Cutting a C₁₄H₁₄ non-Kekulé diradical with one hexagon into fragments: lower bounds in the Hubbard model

The molecule is C₁₄H₁₄, with the SMILES [CH2]C(=C)C(=C)c1ccccc1C([CH2])=C. Its 14 carbons, numbered in that order, have one π orbital each, and the 14 bonds are 1–2–3, 4–5, 6–7–…–13, 2–4, 4–6, 6–11 and 12–14. The Hamiltonian is H = −t Σ hᵢⱼ + U Σ nᵢ↑nᵢ↓, where hᵢⱼ = Σσ (c†ᵢσ cⱼσ + h.c.) hops along a bond. Here t = 1 and U = 6, so energies are in units of t.

We bound E₀, the lowest energy of this finite lattice model with 14 π electrons, using interacting pieces of at most six atoms.

Bounds are rounded outwards (lower ones down, upper ones up). Gaps and percentages come from the printed numbers.

From above, the best determinant found, with Sᶻ = 1, gives −4.496 and a matrix-product state of bond dimension 200 gives E₀ ≤ −5.707, with a hopping energy of −10.5. For a lower bound, put xᵢ = nᵢ − 1 and qᵢ = xᵢ²/2. Since Σxᵢ = 0, the on-site terms equal 6Σqᵢ. If H is cut into pieces, E₀ is at least the sum of their lowest eigenvalues, each taken over all electron numbers N and spins S (Anderson's bound).

Start with the hexagons with linking pieces. A linking piece is a bond that those rings miss, with its neighbours if that makes at most six. Each term is shared equally among those of the four pieces that contain it.

piece | how many | N, S | energy ≥
−(h₁₂ + h₂₃) − (1/2)(h₂₄ + h₄₅ + h₄₆) + 6(q₁ + q₃) + 3(q₂ + q₄ + q₅) + (3/2)q₆ | 1 | 6, 0 | −1.7397
−(1/2)(h₂₄ + h₄₅ + h₄₆ + h₆₇) − (1/3)h₆,₁₁ + 3(q₂ + q₄ + q₅ + q₇) + (3/2)q₆ + 2q₁₁ | 1 | 6, 0 | −1.0648
−(1/2)(h₆₇ + h₁₀,₁₁) − (1/3)h₆,₁₁ − (h₇₈ + h₈₉ + h₉,₁₀) + (3/2)q₆ + 3(q₇ + q₁₀) + 6(q₈ + q₉) + 2q₁₁ | 1 | 6, 0 | −2.2883
−(1/3)h₆,₁₁ − (1/2)h₁₀,₁₁ − (h₁₁,₁₂ + h₁₂,₁₃ + h₁₂,₁₄) + (3/2)q₆ + 3q₁₀ + 2q₁₁ + 6(q₁₂ + q₁₃ + q₁₄) | 1 | 6, 0 | −1.7276

So E₀ ≥ −1.7397 − 1.0648 − 2.2883 − 1.7276 = −6.8204. The pieces' ground states disagree: ⟨h₄₆⟩ is 0.66 in {2, 4, 5, 6, 7, 11} but 1.08 in {1, 2, 3, 4, 5, 6} (the symmetry-averaged trial state has 0.52), and ⟨q₁₁⟩ is 0.028 in {2, 4, 5, 6, 7, 11} but 0.103 in {6, 10, 11, 12, 13, 14} (the trial state has 0.077). Moving a little of a term to the piece where it contributes the higher energy raises the sum.

The next table tunes the shares, then adds a free-electron piece that spans the whole graph (its minimum is −Σ|one-electron levels|), and then lets overlapping pieces trade terms Sᵢ·Sⱼ, xᵢxⱼ and longer hops that cancel in the sum. A piece that lies inside a larger one is dropped.

pieces | how many | atoms in each | equal | tuned | free piece | trades | gap/hopping energy | seconds
bonds | 14 | 2 | −14.304 | −14.001 | −12.139 | −12.139 | 61% | 1.5
stars (an atom and its neighbours) | 9 | 3–4 | −7.924 | −6.592 | −6.592 | −6.567 | 8.2% | 3.6
connected triples | 19 | 3 | −9.167 | −8.136 | −8.136 | −8.024 | 22% | 6.1
hexagons with linking pieces | 4 | 6 | −6.821 | −6.059 | −6.059 | −5.971 | 2.5% | 27
connected sets of four | 28 | 4 | −9.145 | −6.437 | −6.437 | −6.345 | 6.1% | 30
bonds with all their neighbours | 9 | 4–6 | −7.755 | −6.226 | −6.226 | −6.127 | 4.0% | 37

For the hexagons with linking pieces, the three steps remove 68%, 0% and 8% of the equal shares' gap.

Here is a whole certificate on the hexagons with linking pieces, with the shares from the column “tuned” rounded. A piece's slack is its mean in the trial state less its bound.

piece | copies | N, S | energy ≥ | slack
−(h₁₂ + h₂₃) − 0.72h₂₄ − 0.35h₄₅ − 0.18h₄₆ + 6(q₁ + q₃) + 6.06q₂ + 2.12q₄ + 2.01q₅ − 0.06q₆ | 1 | 6, 0 | −1.351 | 0.024
−0.28h₂₄ − 0.65h₄₅ − 0.82h₄₆ − 0.57h₆₇ − 0.55h₆,₁₁ − 0.06q₂ + 3.88q₄ + 3.99q₅ + 6.41q₆ + 0.65q₇ + 0.2q₁₁ | 1 | 6, 0 | −1.238 | 0.155
−0.43h₆₇ + 0.03h₆,₁₁ − (h₇₈ + h₈₉ + h₉,₁₀) − 0.47h₁₀,₁₁ − 0.18q₆ + 5.35q₇ + 6(q₈ + q₉) + 5.39q₁₀ − 0.02q₁₁ | 1 | 5, 1/2 or 7, 1/2 | −1.772 | 0.046
−0.48h₆,₁₁ − 0.53h₁₀,₁₁ − (h₁₁,₁₂ + h₁₂,₁₃ + h₁₂,₁₄) − 0.17q₆ + 0.61q₁₀ + 5.82q₁₁ + 6(q₁₂ + q₁₃ + q₁₄) | 1 | 6, 0 | −1.700 | 0.128

So E₀ ≥ −1.351 − 1.238 − 1.772 − 1.700 = −6.061. The slacks add up to 0.353, which is this certificate's gap up to rounding, and 44% of that lies in the piece on {2, 4, 5, 6, 7, 11}. The best entry in the table of all the cuts gives −5.971 ≤ E₀ ≤ −5.707.